Certified bond orders and spin densities of a seven-site cluster with 15 bonds in the attractive Hubbard model

The seven sites have one orbital each, and the 15 bonds are 1–2–…–7, 1–5, 1–6, 1–7, 2–6, 2–7, 3–5, 3–6, 3–7 and 5–7. The Hamiltonian is H = −t Σ hᵢⱼ + U Σ nᵢ↑nᵢ↓, where hᵢⱼ = Σσ (c†ᵢσ cⱼσ + h.c.) hops along a bond. Here t = 1 and U = −4, so energies are in units of t.

Consider the lowest state of this finite lattice model with seven electrons and total spin S = Sᶻ = 1/2, or the equal mixture if there are several. We bound its expectation values of 12 local operators X, such as h₁₅, Sᶻ₄, n₆↑n₆↓ and S₆·S₇. A bond's order is ⟨hᵢⱼ⟩/2.

Bounds are rounded outwards (lower ones down, upper ones up, after a tiny safety margin that can shift even round values). Ratios and percentages come from the printed numbers.

The one-electron levels are −4.511, −1, 0, 0.759, 1, 1.753 and 2, so seven free electrons leave an open shell, with one in the orbital at 0.759. Site by site, the frontier orbital is (0.48, 0.48, −0.19, 0.51, −0.19, −0.32, −0.32) at 0.759. A Lanczos vector of spin 1/2 over 1225 determinants shows that the lowest doublet has ⟨H⟩ ≤ −18.9716, against −18.3666 for the best determinant found, a correlation energy of 0.6050. So that doublet's ⟨X⟩ lies between the least and greatest values over all moments that obey its ceiling on ⟨H⟩, make ⟨A†B⟩ a positive semidefinite matrix, and have ⟨A†Z⟩ = 0 for Z = Σnᵢ − 7 and the total Sᶻ − 1/2 and S⁺. They are also invariant under the four permutations of the sites that preserve H. A and B run over 1, cᵢσ, nᵢ, nᵢ↑nᵢ↓, cᵢ↑cᵢ↓ and the spins Sᵢ and the families below, together with adjoints, spin-rotated images and i ↔ j.

level | added | moments | ⟨H⟩ ≥ | room under the ceiling | room/correlation energy | seconds for all X
1 | nᵢ↓cᵢ↑ on the 7 sites | 187 | −19.8774 | 0.9058 | 150% | 2.1
2 | c†ⱼ↓cᵢ↑cᵢ↓ on the 15 bonds | 574 | −19.6989 | 0.7273 | 120% | 8.8
3 | nᵢcⱼ↑ on the 15 bonds; c†ᵢσ cⱼσ′ and cᵢσ cⱼσ′ on the 15 bonds | 1392 | −19.2657 | 0.2941 | 49% | 67
4 | stationarity conditions, ⟨[H, A†B]⟩ = 0, true of any eigenstate, for A and B of the form cᵢ↑ or nᵢ↓cᵢ↑ | 1414 | −19.2440 | 0.2724 | 45% | 70

Each end of each interval on ⟨X⟩ has its own verified certificate.

X | free electrons | level 1 | level 2 | level 3 | level 4 | symmetry-averaged trial state
h₁₂ | 0.454 | [−0.77, 1.65] | [−0.63, 1.51] | [−0.235, 1.130] | [−0.081, 1.000] | 0.286
h₁₅ | 0.929 | [−0.17, 1.39] | [−0.03, 1.29] | [0.293, 1.092] | [0.366, 1.004] | 0.843
h₁₆ | 0.559 | [−0.03, 0.98] | [0.06, 0.94] | [0.239, 0.805] | [0.299, 0.742] | 0.546
h₃₄ | 1.032 | [−0.03, 1.34] | [0.06, 1.30] | [0.296, 1.130] | [0.381, 1.028] | 0.772
h₃₅ | 0.194 | [−0.76, 1.46] | [−0.63, 1.32] | [−0.315, 0.998] | [−0.116, 0.821] | 0.325
h₁₅ − h₁₂ | 0.475 | [−1.52, 1.70] | [−1.29, 1.54] | [−0.674, 1.037] | [−0.546, 0.921] | 0.557
Sᶻ₄ | 0.130 | [−0.14, 0.39] | [−0.12, 0.36] | [−0.042, 0.253] | [0.003, 0.188] | 0.111
Sᶻ₆ | 0.052 | [−0.09, 0.25] | [−0.07, 0.23] | [−0.021, 0.151] | [0.005, 0.132] | 0.047
n₄↑n₄↓ | 0.383 | [−0.01, 1.01] | [0.02, 1.00] | [0.220, 0.932] | [0.289, 0.875] | 0.614
n₆↑n₆↓ | 0.071 | [−0.01, 0.73] | [0.00, 0.64] | [0.018, 0.379] | [0.037, 0.363] | 0.075
S₁·S₂ | 0.0002 | [−0.32, 0.33] | [−0.30, 0.30] | [−0.124, 0.084] | [−0.097, 0.071] | −0.011
S₆·S₇ | −0.107 | [−0.34, 0.34] | [−0.32, 0.32] | [−0.137, 0.058] | [−0.112, 0.045] | −0.042

No level proves that ⟨h₁₅⟩ > ⟨h₁₂⟩ or that the interaction raises ⟨S₆·S₇⟩, as in the trial state. Subtracting level 4's intervals of h₁₅ and h₁₂ would give [−0.634, 1.085], 1.17 times as wide as bounding the difference itself. Stationarity narrows the intervals by 10% for n₆↑n₆↓ up to 37% for Sᶻ₄.

A worse trial state raises the ceiling. At level 3 the interval for h₁₂ then grows like this:

ceiling raised by | room | interval | width/√room
0 | 0.2941 | [−0.235, 1.130] | 2.5
0.3 | 0.5941 | [−0.496, 1.398] | 2.5
0.9 | 1.1941 | [−0.874, 1.715] | 2.4
4 | 4.2941 | [−1.851, 2.001] | 1.9

From the first row to the third, the width goes as the room to the power 0.46, near the ½ expected if the least energy at fixed ⟨X⟩ is quadratic in ⟨X⟩.